Solvable potentials from below for a quadratic-plus-quartic potential in two dimensions

(a) A particle in two dimensions has H = −∇² + V with V = r⁴/4 + r²/2 (ħ²/2m = 1). E₀ < E₁ < … are its levels among radial states. Bound the first levels from below, each by its own solvable potential, and enclose the spacing E₁ − E₀.
(b) As in (a), with V = r⁴ + r²/2.
(c) As in (a), with V = 2r⁴ + r²/2.

Bounds are rounded outwards (lower ones down, upper ones up). Percentages and bounds on E₁ − E₀ come from the rounded numbers as printed.

(a) Here ∇²ψ = ψ″ + ψ′/r, with weight r.

By the min–max principle, V ≥ V₀ + C everywhere puts each level at least C above the matching level of V₀. The best V₀ can differ for each n.

Level n = 0. The harmonic potential V₀ = r² has levels eₙ = 4n + 2. Since
  V − V₀ + 1/4 = r⁴/4 − r²/2 + 1/4 = (1/4)(r² − 1)² ≥ 0
min–max gives E₀ ≥ 2 − 1/4 = 7/4.

Level n = 1. The harmonic potential V₀ = 16r²/9 has levels eₙ = (4/3)(4n + 2). Since
  V − V₀ + 5/3 = r⁴/4 − 23r²/18 + 5/3 = (1/4)(r² − 23/9)² + 11/324 ≥ 0
min–max gives E₁ ≥ 8 − 5/3 = 19/3.

Level n = 2. The harmonic potential V₀ = 9r²/4 has levels eₙ = (3/2)(4n + 2). Since
  V − V₀ + 49/16 = r⁴/4 − 7r²/4 + 49/16 = (1/4)(r² − 7/2)² ≥ 0
min–max gives E₂ ≥ 15 − 49/16 = 191/16.

Upper bounds. The eigenvalues of H on any two-dimensional subspace, its Ritz values, lie above E₀ and E₁ in turn. Take φ = e^(−2r²/3) and the orthogonal χ = (r² − 3/4)φ. Matrix elements are taken as (g, Hh) = ∫(g′h′ + Vgh). Averaging over the normalized φ², ⟨rⁿ⁺²⟩/⟨rⁿ⟩ = 3(n + 2)/8, so ⟨r²⟩ = 3/4, ⟨r⁴⟩ = 9/8, ⟨r⁶⟩ = 81/32 and ⟨r⁸⟩ = 243/32. Then
  (φ, Hφ) = ⟨r⁴/4 + 41r²/18⟩ = 9/32 + 41/24 = 191/96
  (φ, Hχ) = ⟨r⁶/4 + 301r⁴/144 − 35r²/8⟩ = 81/128 + 301/128 − 105/32 = −19/64
  (χ, Hχ) = ⟨r⁸/4 + 137r⁶/72 − 551r⁴/64 + 297r²/32⟩ = 243/128 + 1233/256 − 4959/512 + 891/128 = 2043/512
  ‖χ‖² = ⟨r⁴ − 3r²/2 + 9/16⟩ = 9/8 − 9/8 + 9/16 = 9/16
The Ritz values solve (E − 191/96)(E − 227/32) = 361/2304, so E₀ ≤ 109/24 − √((245/96)² + 361/2304) < 1.96 and E₁ ≤ 109/24 + √((245/96)² + 361/2304) < 7.13.

So 1.75 ≤ E₀ ≤ 1.96 and 6.33 ≤ E₁ ≤ 7.13, which gives 4.37 ≤ E₁ − E₀ ≤ 5.38. Numerically (not certified) the levels are 1.951, 7.068 and 13.322, so the lower bounds 1.75, 6.33 and 11.93 miss by 3.9%, 14% and 27% of the first spacing.

(b) Level n = 0. The harmonic potential V₀ = 9r²/4 has levels eₙ = (3/2)(4n + 2). Since
  V − V₀ + 49/64 = r⁴ − 7r²/4 + 49/64 = (r² − 7/8)² ≥ 0
min–max gives E₀ ≥ 3 − 49/64 = 143/64.

Level n = 1. The harmonic potential V₀ = 4r² has levels eₙ = 2(4n + 2). Since
  V − V₀ + 49/16 = r⁴ − 7r²/2 + 49/16 = (r² − 7/4)² ≥ 0
min–max gives E₁ ≥ 12 − 49/16 = 143/16.

Level n = 2. With the same comparison to V₀ = 4r², min–max gives E₂ ≥ 20 − 49/16 = 271/16.

Upper bounds. Take φ = e^(−r²) and the orthogonal χ = (r² − 1/2)φ. Averaging over the normalized φ², ⟨rⁿ⁺²⟩/⟨rⁿ⟩ = (n + 2)/4, so ⟨r²⟩ = 1/2, ⟨r⁴⟩ = 1/2, ⟨r⁶⟩ = 3/4 and ⟨r⁸⟩ = 3/2. Then
  (φ, Hφ) = ⟨r⁴ + 9r²/2⟩ = 1/2 + 9/4 = 11/4
  (φ, Hχ) = ⟨r⁶ + 4r⁴ − 25r²/4⟩ = 3/4 + 2 − 25/8 = −3/8
  (χ, Hχ) = ⟨r⁸ + 7r⁶/2 − 49r⁴/4 + 73r²/8⟩ = 3/2 + 21/8 − 49/8 + 73/16 = 41/16
  ‖χ‖² = ⟨r⁴ − r² + 1/4⟩ = 1/2 − 1/2 + 1/4 = 1/4
The Ritz values solve (E − 11/4)(E − 41/4) = 9/16, so E₀ ≤ 13/2 − √((15/4)² + 9/16) = 13/2 − 3√26/4 < 2.68 and E₁ ≤ 13/2 + √((15/4)² + 9/16) = 13/2 + 3√26/4 < 10.33.

So 2.23 ≤ E₀ ≤ 2.68 and 8.93 ≤ E₁ ≤ 10.33, which gives 6.25 ≤ E₁ − E₀ ≤ 8.10. Numerically (not certified) the levels are 2.659, 10.217 and 19.709, so the lower bounds 2.23, 8.93 and 16.93 miss by 5.7%, 17% and 37% of the first spacing.

(c) Level n = 0. The harmonic potential V₀ = 9r²/4 has levels eₙ = (3/2)(4n + 2). Since
  V − V₀ + 2/5 = 2r⁴ − 7r²/4 + 2/5 = 2(r² − 7/16)² + 11/640 ≥ 0
min–max gives E₀ ≥ 3 − 2/5 = 13/5.

Level n = 1. The harmonic potential V₀ = 25r²/4 has levels eₙ = (5/2)(4n + 2). Since
  V − V₀ + 25/6 = 2r⁴ − 23r²/4 + 25/6 = 2(r² − 23/16)² + 13/384 ≥ 0
min–max gives E₁ ≥ 15 − 25/6 = 65/6.

Level n = 2. The harmonic potential V₀ = 9r² has levels eₙ = 3(4n + 2). Since
  V − V₀ + 289/32 = 2r⁴ − 17r²/2 + 289/32 = 2(r² − 17/8)² ≥ 0
min–max gives E₂ ≥ 30 − 289/32 = 671/32.

Upper bounds. Take φ = e^(−5r²/4) and the orthogonal χ = (r² − 2/5)φ. Averaging over the normalized φ², ⟨rⁿ⁺²⟩/⟨rⁿ⟩ = (n + 2)/5, so ⟨r²⟩ = 2/5, ⟨r⁴⟩ = 8/25, ⟨r⁶⟩ = 48/125 and ⟨r⁸⟩ = 384/625. Then
  (φ, Hφ) = ⟨2r⁴ + 27r²/4⟩ = 16/25 + 27/10 = 167/50
  (φ, Hχ) = ⟨2r⁶ + 119r⁴/20 − 77r²/10⟩ = 96/125 + 238/125 − 77/25 = −51/125
  (χ, Hχ) = ⟨2r⁸ + 103r⁶/20 − 377r⁴/25 + 227r²/25⟩ = 768/625 + 1236/625 − 3016/625 + 454/125 = 1258/625
  ‖χ‖² = ⟨r⁴ − 4r²/5 + 4/25⟩ = 8/25 − 8/25 + 4/25 = 4/25
The Ritz values solve (E − 167/50)(E − 629/50) = 2601/2500, so E₀ ≤ 199/25 − √((231/50)² + 2601/2500) < 3.23 and E₁ ≤ 199/25 + √((231/50)² + 2601/2500) < 12.70.

So 2.60 ≤ E₀ ≤ 3.23 and 10.83 ≤ E₁ ≤ 12.70, which gives 7.60 ≤ E₁ − E₀ ≤ 10.10. Numerically (not certified) the levels are 3.207, 12.555 and 24.381, so the lower bounds 2.60, 10.83 and 20.96 miss by 6.5%, 18% and 37% of the first spacing.